A moment hierarchy for spins 3/2 on a 13-site fragment of the face-centred cubic lattice

All 13 sites have spin s = 3/2. H = Σ J Sᵢ·Sⱼ over 18 bonds:
J = 1 on 1–3, 1–4, 2–3, 2–4, 3–4, 4–6, 4–9, 5–7, 5–8, 5–10, 6–9, 7–9, 8–10, 10–11, 10–12, 10–13, 11–12, 11–13
It has 6.7×10⁷ states and 8 site symmetries. Enclose its ground-state energy E₀.

Bounds are rounded outwards (lower ones down, upper ones up). Gaps and percentages come from the printed bounds.

Luttinger–Tisza. As a matrix, J + diag(μ) ⪰ 0 for μ = 2 on {1,2,4,5,7,9,10,12,13} and 1 on {3,6,8,11}. Then H + ½Σ μSᵢ² is a sum of squares, and E₀ ≥ −½Σ μ s(s+1) = −½(9×2×3.75 + 4×1×3.75) ≥ −41.250. With s² instead, unentangled states have ⟨H⟩ ≥ −24.750.

Or split H into solvable pieces and their symmetry images, and add up the minima. S(A) sums the spins on the sites A:
  0.5 S(1,2)·S(3,4) ≥ −0.5×3×(3 + 1) = −6; likewise S(10,11)·S(12,13)
  0.25 S(1,3,4)² ≥ 0.25×(1/2)×(3/2) = 0.1875; likewise S(2,3,4)², S(10,11,12)² and S(10,11,13)²
  0.5 S(4,6,9)² ≥ 0.5×(1/2)×(3/2) = 0.375; likewise S(5,8,10)²
  S₇·S(5,9) ≥ −(3/2)×(3 + 1) = −6
Pairs in several pieces get their full J: 2×0.5 = 1 on 1–3, 1–4, 3–4 (and pairs equivalent by symmetry). Subtract the squares' s(s+1) terms, 6×3.75 = 22.5. So E₀ ≥ −2×6 + 4×0.1875 + 2×0.375 − 6 − 22.5 = −39. Luttinger–Tisza's optimum would make S₇·S(5,9) ≈ −7.5, below its minimum.

Matrix-product states of spin 1/2 keeping 10, 30 and 76 multiplets (1 s) certify E₀ ≤ −32.879, −32.885 and −32.885. From below, minimize ⟨H⟩ over moments that obey ⟨O†O⟩ ≥ 0 for O in a growing span of operators, and two commutator conditions that any ground state meets. Quadratics are Sᵢ·Sⱼ, Sᵢ×Sⱼ and the symmetric traceless tensors SᵢᵃSⱼᵇ (also with i = j). Gaps are relative to the best trial energy, −32.885:
  the identity and the 13 spins, which is Luttinger–Tisza with the best μ (31 moments, <0.1 s): E₀ ≥ −41.250, gap 25%
  + quadratics on the 18 bonds (246 moments, 0.1 s): E₀ ≥ −33.898, gap 3.1%
  + quadratics on 37 pairs within distance 2 (579 moments, 0.3 s): E₀ ≥ −33.529, gap 2.0%
  + quadratics on all 78 pairs (934 moments, 1 s): E₀ ≥ −33.443, gap 1.7%
  + ⟨[H, Sᵢ·Sⱼ×Sₖ]⟩ = 0 (934 moments, 1 s): E₀ ≥ −33.408, gap 1.6%
  + ⟨[O†, [H, O]]⟩ ≥ 0 (934 moments, 3 s): E₀ ≥ −33.358, gap 1.4%
  + Sᵢ(Sⱼ·Sₖ) and Sᵢ·Sⱼ×Sₖ on connected sites (2517 moments, 9 s): E₀ ≥ −33.085, gap 0.61%
So −2.5450 ≤ E₀/13 ≤ −2.5296. Entanglement gains at least −24.75 + 32.885 = 8.135, and the enclosure's width, 0.2, is 2.5% of that.

The quadratics gain 7.807 in reaching −33.443. That bound falls to −34.145 (9% of the gain lost) without Sᵢ·Sⱼ, falls to −38.520 (65% of the gain lost) without Sᵢ×Sⱼ and falls to −33.460 (under 1% of the gain lost) without the tensors.

Uncertified mean ⟨Sᵢ·Sⱼ⟩ in the last relaxation (trial state in brackets), for 28 of the 78 pairs:
  distance 1: −3.00 (−3.00) on 4 pairs like 1–3, −2.60 (−2.60) on 4 pairs like 1–4, 1.95 (1.95) on 2 pairs like 3–4, −1.58 (−1.56) on 2 pairs like 4–6, −0.69 (−0.60) on 2 pairs like 4–9, −2.85 (−2.83) on 2 pairs like 5–7, −2.18 (−2.19) on 2 pairs like 5–8
  distance 2: 2.25 (2.25) on 2 pairs like 1–2
  distance 3: −0.55 (−0.52) on 4 pairs like 1–7
  distance 4: 0.38 (0.34) on 4 pairs like 1–5
The pieces' gap of 19% arises as the trial state's unrounded correlations give 0.5 S(1,2)·S(3,4) ≈ −5.60 against −6, 0.25 S(1,3,4)² ≈ 0.99 against 0.1875, 0.5 S(4,6,9)² ≈ 1.27 against 0.375 and S₇·S(5,9) ≈ −5.66 against −6.

With ⟨H⟩ at most the trial energy, quadratics and commutators certify that in any ground state ⟨Sᵢ·Sⱼ⟩, averaged over the 2 pairs like 3–4, is in [0.74, 2.15], out of [−3.75, 2.25]. Likewise S(S+1) ≤ 14.3, so the total spin is at most 5/2.